Is there a gap in a chain of 4 species with biased exchange?

Each site of an infinite chain has the states |0⟩, |1⟩, |2⟩, |3⟩, and H = Σhᵢ, where hᵢ acts on 2 consecutive sites as P₁ + P₂ + P₃ + P₄ + P₅ + P₆ + (1/4)P₇, with orthogonal projectors on
P₁: |01⟩ − 4|10⟩
P₂: |02⟩ − 2|20⟩
P₃: |03⟩ − 4|30⟩
P₄: |12⟩ − 4|21⟩
P₅: |13⟩ − 3|31⟩
P₆: 2|23⟩ − 3|32⟩
P₇: the span of |22⟩, |33⟩
Bound Δ, the infimum of the positive spectrum over all finite defects and domain walls between zero-energy states.

All bounds are rounded outwards (lower ones down, upper ones up). The percentage after “at least” comes from the printed bounds, and is rounded down.

The moves conserve the counts N(1), N(2) and N(3). Up to period 3, the repeating patterns on which no term acts are 0 and 1.

Upper bounds. H maps a finite defect in such patterns only to other shapes and positions of it, and any positive level among these is at least Δ (z is the Bloch phase per step, tried at ±1). A search of hundreds of defects for low levels gave these examples:
- …000 1 000… only hops, in steps of 1. On it 17H = 17 − 4z − 4z⁻¹. At z = 1 this is 9/17.
- …111 3 111… only hops, in steps of 1. On it 10H = 10 − 3z − 3z⁻¹. At z = 1 this is 2/5.
- …000 2 000… only hops, in steps of 1. On it 5H = 5 − 2z − 2z⁻¹. At z = 1 this is 1/5.

On 3 sites, h₁+h₂ splits the strings on which it acts into connected classes. Those with the lowest nonzero levels are:
002 020 200: [[1,−2,0], [−2,5,−2], [0,−2,4]]/5, eigenvalues 0, 3/5, 7/5
012 021 102 120 201 210: [[10,−20,−20,0,0,0], [−20,97,0,0,−34,0], [−20,0,97,−34,0,0], [0,0,−34,73,0,−20], [0,−34,0,0,73,−20], [0,0,0,−20,−20,160]]/85, characteristic polynomial x(x − 2)(289x² − 578x + 237)², eigenvalues 0, (17 − 2√13)/17 (×2), (17 + 2√13)/17 (×2), 2
022 202 220: [[9,−8,0], [−8,20,−8], [0,−8,21]]/20, characteristic polynomial 400x³ − 1000x² + 661x − 93, eigenvalues 0.192, 0.804, 1.50
033 303 330 (and 1 more with this spectrum): [[21,−16,0], [−16,68,−16], [0,−16,81]]/68, characteristic polynomial 4624x³ − 11560x² + 8125x − 1317, eigenvalues 0.231, 0.902, 1.37
133 313 331: [[7,−6,0], [−6,20,−6], [0,−6,23]]/20, characteristic polynomial 400x³ − 1000x² + 689x − 107, eigenvalues 0.219, 0.863, 1.42
222 (and 1 more with this spectrum): 1/2
223 232 322 (and 1 more with this spectrum): [[29,−24,0], [−24,52,−24], [0,−24,49]]/52, characteristic polynomial 2704x³ − 6760x² + 4325x − 557, eigenvalues 0.172, 0.770, 1.56

Lower bounds. Let εₘ be the least nonzero level of m consecutive terms with open ends. Terms more than 1 apart commute, so their products are ≥ 0, and ‖h‖ ≤ 1. Squaring the block and adding its translates, as Knabe did, then gives Δ ≥ (mεₘ − 1)/(m − 1), which no length below makes positive. A semidefinite program also finds a γ for which H² − γH splits into positive m-term pieces and positive distant products, so Δ ≥ γ.
m | largest matrix | εₘ ≥ | in the class of | unknowns in the program | γ | seconds
2 | 6 | 0.1717 | 223 | 8 | 0.0698 | 0.05
3 | 24 | 0.1401 | 0223 | 116 | 0.199999 | 0.1
4 | 60 | 0.1299 | 00223 | – | not run | 0.08
5 | 180 | 0.1263 | 000223 | – | not run | 0.3

A short certificate, checked exactly, is M = (2/3){h₁,h₂} + (1/3){h₂,h₃} + {h₁,h₃} + ΣᵢΣ_P aᵢ(P) g(P) Pᵢ ≥ 0, where h = Σg(P) P:
projector | g | a₁, a₂, a₃ | g − Σa
P₁, P₃ | 1 | 1/3, 1/3, 2/15 | 1/5
P₂ | 1 | 4/15, 2/5, 2/15 | 1/5
P₄ | 1 | 1/5, 2/5, 1/5 | 1/5
P₅ | 1 | 1/4, 1/2, 1/20 | 1/5
P₆ | 1 | 0, 1/2, 3/10 | 1/5
P₇ | 1/4 | −1/3, 1/3, 1/20 | 1/5
The anticommutators have total weight 1 at each distance up to 2, as in H², and farther terms commute and have products ≥ 0. So the translates of M add up to at most H² − (1/5)H, and Δ ≥ 1/5. On the tightest classes of connected states on which a term acts, M is
0002 0020 0200 2000: [[2,−6,4,0], [−6,22,−24,8], [4,−24,44,−24], [0,8,−24,16]]/75, characteristic polynomial x²(1125x² − 1260x + 184), eigenvalues 0 (×2), (42 − 2√211)/75, (42 + 2√211)/75
0022 0202 0220 2002 2020 2200: [[151,−328,64,128,0,0], [−328,960,−424,−576,384,0], [64,−424,916,384,−1040,128], [128,−576,384,672,−864,64], [0,384,−1040,−864,2400,−656], [0,0,128,64,−656,604]]/1200, eigenvalues 0.00320, 0.0371, 0.298, 0.414, …

The certificate meets the last defect's level, so Δ = 1/5 exactly. The level ε₅ ≤ 0.1264, with 1, 3, 13, 66, 17% of its energy on successive terms, lies at least 36% below Δ: the ends put it inside the bulk gap.